Sharing out the kinetic energy in H₆⁵⁺ as a piece of the simple cubic lattice

Nuclei 1–6, each of charge 1, are fixed at (0,0,1), (0,1,1), (1,1,0), (1,1,1), (2,0,1) and (2,1,1). An electron in ℝ³, at distances r₁, …, r₆ from them, has H = −½Δ − 1/r₁ − … − 1/r₆ in atomic units. How well do fragments of fewer than 6 nuclei bound its ground energy E from below?

Bounds are rounded outwards (lower ones down, upper ones up). Gaps, and the percentages of them closed, come from the printed bounds.

The point group Cs makes the sites within {1,5} and {2,6} equivalent. The distances are
site | to 1 | to 2 | to 3 | to 4 | to 5 | to 6
1 | 0 | 1 | 1.73 | 1.41 | 2 | 2.24
2 | 1 | 0 | 1.41 | 1 | 2.24 | 2
3 | 1.73 | 1.41 | 0 | 1 | 1.73 | 1.41
4 | 1.41 | 1 | 1 | 0 | 1.41 | 1

If H is an average of Hamiltonians with charges on fewer sites, E is at least the average of their ground energies, since H's ground state is a trial state for each of these fragments. If each fragment's weight is shared among its images under Cs, it's enough to match the total charges 2 on {1,5}, 2 on {2,6}, 1 on {3} and 1 on {4}. Single atoms do best with charge 6 each and the weights 1/3, 1/3, 1/6 and 1/6, which gives E ≥ −18. For more sites, a search with linear programs picks weights, and charges in steps of 0.5. Beyond pairs it skips some sets of sites, favouring the most spread out. Pairs are certified in spheroidal coordinates, larger fragments by Birman–Schwinger.

With nearest-neighbour pairs:
−½Δ − 3/r₁ − 3/r₂ (sites 1 apart) ≥ −8.199, weight 2/3
−½Δ − 3/r₃ − 3/r₄ (sites 1 apart) ≥ −8.199, weight 1/3
The charges add up: (2/3)(3) = 2 on {1,5}; (2/3)(3) = 2 on {2,6}; (1/3)(3) = 1 on {3}; (1/3)(3) = 1 on {4}. So E ≥ −(2/3)(8.199) − (1/3)(8.199) ≥ −8.199.

With all pairs:
−½Δ − 3/r₁ − 3/r₃ (sites 1.73 apart) ≥ −6.425, weight 1/3
−½Δ − 3/r₁ − 3/r₄ (sites 1.41 apart) ≥ −6.981, weight 1/3
−½Δ − 3/r₂ − 3/r₆ (sites 2 apart) ≥ −6.108, weight 1/3
The charges add up: (1/3)(3) + (1/3)(3) = 2 on {1,5}; (1/3)(6) = 2 on {2,6}; (1/3)(3) = 1 on {3}; (1/3)(3) = 1 on {4}. So E ≥ −(1/3)(6.425) − (1/3)(6.981) − (1/3)(6.108) ≥ −6.505.

With triples:
−½Δ − 2/r₁ − 2/r₄ − 2/r₅ (sites 1.41, 2, 1.41 apart) ≥ −5.175, weight 1/2
−½Δ − 2/r₂ − 2/r₃ − 2/r₆ (sites 1.41, 2, 1.41 apart) ≥ −5.175, weight 1/2
The charges add up: (1/2)(4) = 2 on {1,5}; (1/2)(4) = 2 on {2,6}; (1/2)(2) = 1 on {3}; (1/2)(2) = 1 on {4}. So E ≥ −(1/2)(5.175) − (1/2)(5.175) ≥ −5.175.

With quadruples:
−½Δ − 1.5/r₁ − 1.5/r₂ − 1.5/r₃ − 2/r₆ (sites 1, 1.73, 2.24, 1.41, 2, 1.41 apart) ≥ −5.112, weight 2/7
−½Δ − 1/r₁ − 1/r₂ − 1/r₄ − 1.5/r₆ (sites 1, 1.41, 2.24, 1, 2, 1 apart) ≥ −3.495, weight 1/49
−½Δ − 1.5/r₁ − 1.5/r₂ − 1/r₄ − 2/r₆ ≥ −5.009, weight 6/49
−½Δ − 1.5/r₁ − 1/r₃ − 1.5/r₄ − 1.5/r₅ (sites 1.73, 1.41, 2, 1, 1.73, 1.41 apart) ≥ −4.380, weight 11/49
−½Δ − 2/r₁ − 1/r₃ − 1.5/r₄ − 1.5/r₆ (sites 1.73, 1.41, 2.24, 1, 1.41, 1 apart) ≥ −5.081, weight 17/49
The charges add up: (2/7)(1.5) + (1/49)(1) + (6/49)(1.5) + (11/49)(3) + (17/49)(2) = 2 on {1,5}; (2/7)(3.5) + (1/49)(2.5) + (6/49)(3.5) + (17/49)(1.5) = 2 on {2,6}; (2/7)(1.5) + (11/49)(1) + (17/49)(1) = 1 on {3}; (1/49)(1) + (6/49)(1) + (11/49)(1.5) + (17/49)(1.5) = 1 on {4}. So E ≥ −(2/7)(5.112) − (1/49)(3.495) − (6/49)(5.009) − (11/49)(4.380) − (17/49)(5.081) ≥ −4.892.

All 6 nuclei together, with 10 Sturmian shells each, give −4.6654 ≤ E ≤ −4.6599 in 1.6 s. Gaps are measured from −4.6599.
fragments | site sets tried | lower | gap/(−E) | previous gap closed | added time
atoms | 4 | −18 | 286% | – | –
nearest-neighbour pairs | 3 | −8.199 | 76% | 73% | 70 ms
all pairs | 9 | −6.505 | 40% | 48% | 0.2 s
triples | 9 | −5.175 | 11% | 72% | 12 s
quadruples | 7 | −4.892 | 5.0% | 55% | 28 s

By weight, the chosen pairs are 1.71 apart, against 1.51 over all 15 pairs. Searching again without one pair and its equivalents takes −6.505 to −6.670 for {1,4}, −6.623 for {1,3} and −6.623 for {2,6}. The pair bound lets each fragment choose its own state, with these uncertified moments:
state | ⟨−½Δ⟩ | ⟨1/r⟩ at 1,5 | ⟨1/r⟩ at 2,6 | ⟨1/r⟩ at 3 | ⟨1/r⟩ at 4
{1,3}, charges 3, 3 | 4.00 | 1.74 | – | 1.74 | –
{1,4}, charges 3, 3 | 3.93 | 1.82 | – | – | 1.82
{2,6}, charges 3, 3 | 4.13 | – | 1.71 | – | –
all 6 | 1.3 | 0.781 | 0.967 | 1.03 | 1.44
On average they pay 4.02 of kinetic energy for 10.5 of attraction, where the real state pays 1.3 for 6.0.

The nuclei repel by at least 10.87, so the −8.199 from nearest-neighbour pairs, unlike the atoms' bound, puts this geometry above −0.5, the energy of hydrogen and 5 distant bare nuclei.